Certifying the spin gap of a C₉H₇ radical with two triangles in the Pariser–Parr–Pople model

The molecule is C₉H₇, with the SMILES [CH2]C1=C(C=C)C1=C1C=C1. Its nine carbons, numbered in that order, have one π orbital each, and the 10 bonds are 1–2–3–4–5, 6–7–8–9, 2–6, 3–6 and 7–9. The Hamiltonian is H = −t Σ hᵢⱼ + U Σ nᵢ↑nᵢ↓ + Σ Vᵢⱼ(nᵢ − 1)(nⱼ − 1), where hᵢⱼ = Σσ (c†ᵢσ cⱼσ + h.c.) hops along a bond. Here t = 2.4 eV and U = 8 eV. The geometry is idealized as flat, with bonds of 1.4 Å, regular rings, radial bonds from the rings and 120° angles in the chains; 6–3–4–5 and 2–6–7–8 are trans. The last sum has each pair of atoms once. At r Å apart, Vᵢⱼ is the screened form U/(2√(1 + 0.6117r²)) rounded to 0.01 eV, which at the shortest distances gives 2.70 eV at 1.40 Å, 1.87 eV at 2.42 Å and 1.71 eV at 2.70 Å.

For nine π electrons in this finite lattice model, E(S) is the lowest energy with total spin S. Which spin lies lowest, and by how much?

Bounds are rounded outwards (lower ones down, upper ones up). Gaps and percentages come from the rounded numbers.

The Hückel levels are −6.1359, −4.6302, −2.6349, −0.7804, 0.8675, 2.4000 (twice), 4.1075 and 4.4064 eV, so nine free electrons leave an open shell, with one in the orbital at 0.8675 eV. Atom by atom, the frontier orbital is (0.09, −0.03, −0.47, −0.20, 0.55, 0.40, 0.36, −0.27, −0.27) at 0.8675 eV. The odd ring on atoms 7, 8 and 9 puts the graph outside Lieb's theorem. The table has the first four of the five possible spins.

S | multiplets | free electrons | E(S) ≤ (numerical eigenvector)
1/2 | 8,820 | −27.50 | −17.034
3/2 | 5,760 | −24.31 | −15.305
5/2 | 1,215 | −19.28 | −11.982
7/2 | 80 | −10.54 | −6.595

The trial states suggest Δ = E(3/2) − E(1/2) ≈ 1.729 eV, but a positive lower bound on Δ needs a lower bound on E(3/2) above −17.034 eV. We minimize ⟨H⟩ over moments for which ⟨A†B⟩ is a positive semidefinite matrix, and verify the dual solution in interval arithmetic. The sector enters as ⟨A†Z⟩ = 0 for Z = Σnᵢ − 9 and the total Sᶻ − S and S⁺, which annihilate a multiplet's top state. Rung 0 draws A and B from 1, cᵢσ, nᵢ, nᵢ↑nᵢ↓, cᵢ↑cᵢ↓ and the spins Sᵢ, and each later rung adds a family, all together with adjoints, spin-rotated images and i ↔ j.

rung | added | moments | seconds | E(1/2) ≥ | E(3/2) ≥ | Δ ≥ | Δ ≤
0 | – | 495 and 495 | 0.5 | −26.495 | −24.100 | −7.066 | 11.190
1 | nᵢ↓cᵢ↑ on the 9 atoms | 711 and 711 | 0.9 | −19.200 | −17.220 | −0.186 | 3.895
2 | c†ᵢσ cⱼσ′ and cᵢσ cⱼσ′ on the 10 bonds | 2023 and 2023 | 14 | −17.779 | −15.917 | 1.117 | 2.474
3 | Sᶻᵢcⱼ↑ + S⁻ᵢcⱼ↓ on the 10 bonds | 2823 and 2823 | 27 | −17.453 | −15.727 | 1.307 | 2.148
4 | nᵢcⱼ↑ on the 10 bonds | 4123 and 4123 | 74 | −17.354 | −15.627 | 1.407 | 2.049

Rung 2 is the first to prove Δ > 0, and the last bracket is 37% as wide as the expected gap. For the other spins, rung 1 without the condition on S⁺ gives E(S) ≥ −13.545 eV for all S ≥ 5/2. So the ground state is a doublet, and these bounds put every other spin at least 1.407 eV higher. The differences of each rung's two lower bounds, 1.980, 1.862, 1.726 and 1.727 eV from rung 1 on, are only estimates. At rung 2, a rotation-invariant mixture with only ⟨S²⟩ ≥ 15/4 has 865 moments and gives E(3/2) ≥ −17.608 eV, a loss of 1.691 eV. Keeping Sᶻ = 3/2 but dropping the condition on S⁺ gives −15.924 eV, a loss of 0.007 eV.

Some uncertified moments at rung 4, beside the trial states', are:

moment | S = 1/2, optimum | S = 1/2, trial | S = 3/2, optimum | S = 3/2, trial
⟨Sᶻ₁⟩ | 0.056 | 0.055 | 0.311 | 0.315
⟨Sᶻ₂⟩ | −0.015 | −0.024 | −0.008 | −0.085
⟨Sᶻ₃⟩ | 0.150 | 0.199 | 0.165 | 0.194
⟨Sᶻ₄⟩ | −0.044 | −0.071 | −0.007 | −0.054
⟨Sᶻ₅⟩ | 0.173 | 0.209 | 0.272 | 0.254
⟨Sᶻ₆⟩ | 0.003 | −0.029 | 0.197 | 0.248
⟨Sᶻ₇⟩ | 0.103 | 0.123 | 0.022 | −0.064
⟨Sᶻ₈⟩ | 0.037 | 0.020 | 0.273 | 0.346
⟨h₁₂⟩ | 1.498 | 1.538 | 1.060 | 1.174
⟨h₂₃⟩ | 0.748 | 0.715 | 0.873 | 0.924
⟨h₂₆⟩ | 0.667 | 0.636 | 0.956 | 0.954
⟨h₃₄⟩ | 1.033 | 1.003 | 1.154 | 1.121
⟨h₃₆⟩ | 0.912 | 0.884 | 0.595 | 0.476
⟨h₄₅⟩ | 1.402 | 1.430 | 1.187 | 1.307
⟨h₆₇⟩ | 1.248 | 1.311 | 0.994 | 0.957
⟨h₇₈⟩ | 0.679 | 0.637 | 0.964 | 1.080
electrons per orbital at −2.6349 | 1.890 | 1.884 | 1.817 | 1.861
electrons per orbital at −0.7804 | 1.709 | 1.740 | 1.074 | 1.023
electrons per orbital at 0.8675 | 0.988 | 1.043 | 0.989 | 0.975
electrons per orbital at 2.4000 | 0.187 | 0.143 | 0.559 | 0.569
electrons per orbital at 4.1075 | 0.086 | 0.095 | 0.067 | 0.061

For the plain Hubbard model on the same graph, in units of t, the first rungs give these lower bounds on Δ.

model | E(1/2) ≤ | E(3/2) ≤ | difference | rung 1 | rung 2
Hubbard, U = 1t | −9.337 | −8.313 | 1.024 | 0.867 | 0.945
Hubbard, U = 2t | −7.567 | −6.781 | 0.786 | 0.353 | 0.574
Hubbard, U = 4t | −5.103 | −4.608 | 0.495 | −0.371 | 0.083